Freezing one spin at a time: a lower bound for a nine-site piece of the triangular lattice in the attractive Hubbard model

The sites, with one orbital each, lie on a triangular grid:

 1   2   3
   4   5   6
 7   8   9

The 16 nearest-neighbour bonds are 1–2–3, 4–5–6, 7–8–9, 1–4, 2–4, 2–5, 3–5, 3–6, 4–7, 4–8, 5–8, 5–9 and 6–9. The Hamiltonian is H = −Σ tᵢⱼhᵢⱼ + U Σ nᵢ↑nᵢ↓, where hᵢⱼ = Σσ (c†ᵢσ cⱼσ + h.c.) hops along a bond. The hopping tᵢⱼ is −2 on 3–6 and 6–9, and −1 on the other bonds, with U = −4.

We bound E₀, the lowest energy of this finite lattice model with six electrons, from below using only 9×9 matrices.

Bounds are rounded outwards (lower ones down, upper ones up), unless marked “about”. Gaps and percentages come from the printed numbers.

The one-electron levels are −3.050, −1.930, −1.414, −1.405, −0.353, 0, 1.414, 2.329 and 4.410, so six free electrons close a shell below a gap of 0.009. Minimizing the one-body part and the interaction separately gives about −24.79. From above, the best determinant found gives −18.824 and a Lanczos vector of spin 0 over 7056 determinants gives E₀ ≤ −19.683, a correlation energy of 0.859.

Every multiplet has a state with three electrons of each spin. Write H = H↑ + H↓, where H↑ has the up spins' one-body terms and half of the interaction. The down electrons don't move in H↑ (a Falicov–Kimball model), so its minimum is found by freezing them on three sites, lowering those by 2, and filling the lowest three levels. H↓ has the same minimum. There are 84 patterns, in 47 symmetry classes, and all were bounded in interval arithmetic in <0.01 s. These are the lowest eight and the highest two. A bond is cut if just one of its ends holds a frozen electron.

frozen on | equivalent patterns | bonds cut | moving electrons there | energy ≥
{4, 5, 6} | 1 | 10 | 2.22 | −10.2441
{2, 4, 6} | 2 | 10 | 2.18 | −10.1383
{2, 5, 6} | 2 | 9 | 2.21 | −10.0827
{3, 4, 5} | 2 | 10 | 2.13 | −9.9746
{3, 4, 8} | 2 | 10 | 2.10 | −9.9625
{3, 5, 9} | 1 | 8 | 2.22 | −9.9035
{3, 5, 8} | 2 | 9 | 2.10 | −9.8834
{2, 6, 8} | 1 | 11 | 2.25 | −9.8366
{1, 2, 7} | 2 | 6 | 1.71 | −9.1347
{1, 5, 7} | 1 | 10 | 1.60 | −8.9358

With {4, 5, 6} frozen, the filled levels are −4.119, −3.555 and −2.570, and the next is −1.414. Before rounding, the filled levels add up to the table's first energy, so E₀ ≥ 2×(−10.2441) = −20.4882. That closes 84% of the distance from −24.79 to the upper bound and leaves 94% of the correlation energy.

Nothing yet makes the frozen and the moving electrons share one density, as the two spins do at Sᶻ = 0 in any multiplet. Adding Σ wᵢ(nᵢ↑ − nᵢ↓) to H↑ and subtracting it from H↓ leaves H unchanged, and keeps the halves mirror images. A moving electron now pays wᵢ and a frozen one −wᵢ. The table gives mean densities per spin and site for the pattern above, each rounded on its own, and tuned values of w, with w₁ = 0.

equivalent sites | frozen | moving | trial state | w
1, 7 | 0 | 0.05 | 0.08 | 0
2, 8 | 0 | 0.15 | 0.29 | −0.38
3, 9 | 0 | 0.20 | 0.28 | −0.17
4 | 1 | 0.79 | 0.60 | −0.81
5 | 1 | 0.78 | 0.58 | −0.75
6 | 1 | 0.65 | 0.53 | −0.44

lowest patterns now | bonds cut | filled levels' sum ≥ | Σw over the pattern | energy ≥
{3, 5, 9} | 8 | −11.0466 | −1.09 | −9.9566
{4, 5, 6} | 10 | −11.9556 | −2 | −9.9556
{1, 3, 8} | 9 | −10.5053 | −0.55 | −9.9553
{2, 5, 6} | 9 | −11.5245 | −1.57 | −9.9545
{3, 4, 8} | 10 | −11.3138 | −1.36 | −9.9538
{2, 4, 6} | 10 | −11.5832 | −1.63 | −9.9532

So E₀ ≥ 2×(−9.9566) = −19.9132, and the gap shrinks by 71%, to 27% of the correlation energy. For other U and electron numbers N the same steps give:

U | N | a lowest pattern at w = 0 | bonds cut | E₀ ≥ | with tuned w | E₀ ≤ (determinant)
0.5 | 6 | {1, 2, 7} | 6 | −12.575 | −12.435 | −12.334
2 | 6 | {1, 2, 7} | 6 | −12.162 | −11.635 | −11.057
4 | 6 | {1, 2, 7} | 6 | −11.857 | −10.967 | −9.677
8 | 6 | {1, 2, 7} | 6 | −11.572 | −10.259 | −8.285
16 | 6 | {1, 2, 7} | 6 | −11.365 | −9.955 | −8.152
−4 | 2 | {6} | 3 | −8.209 | −7.873 | −7.508
−4 | 4 | {5, 6} | 7 | −14.593 | −14.073 | −13.401
−4 | 8 | {2, 4, 6, 8} | 12 | −26.020 | −25.548 | −23.970
−4 | 10 | {2, 4, 5, 6, 8} | 10 | −30.527 | −30.139 | −28.499
−4 | 12 | {1, 3, 4, 5, 7, 9} | 11 | −34.663 | −34.258 | −32.766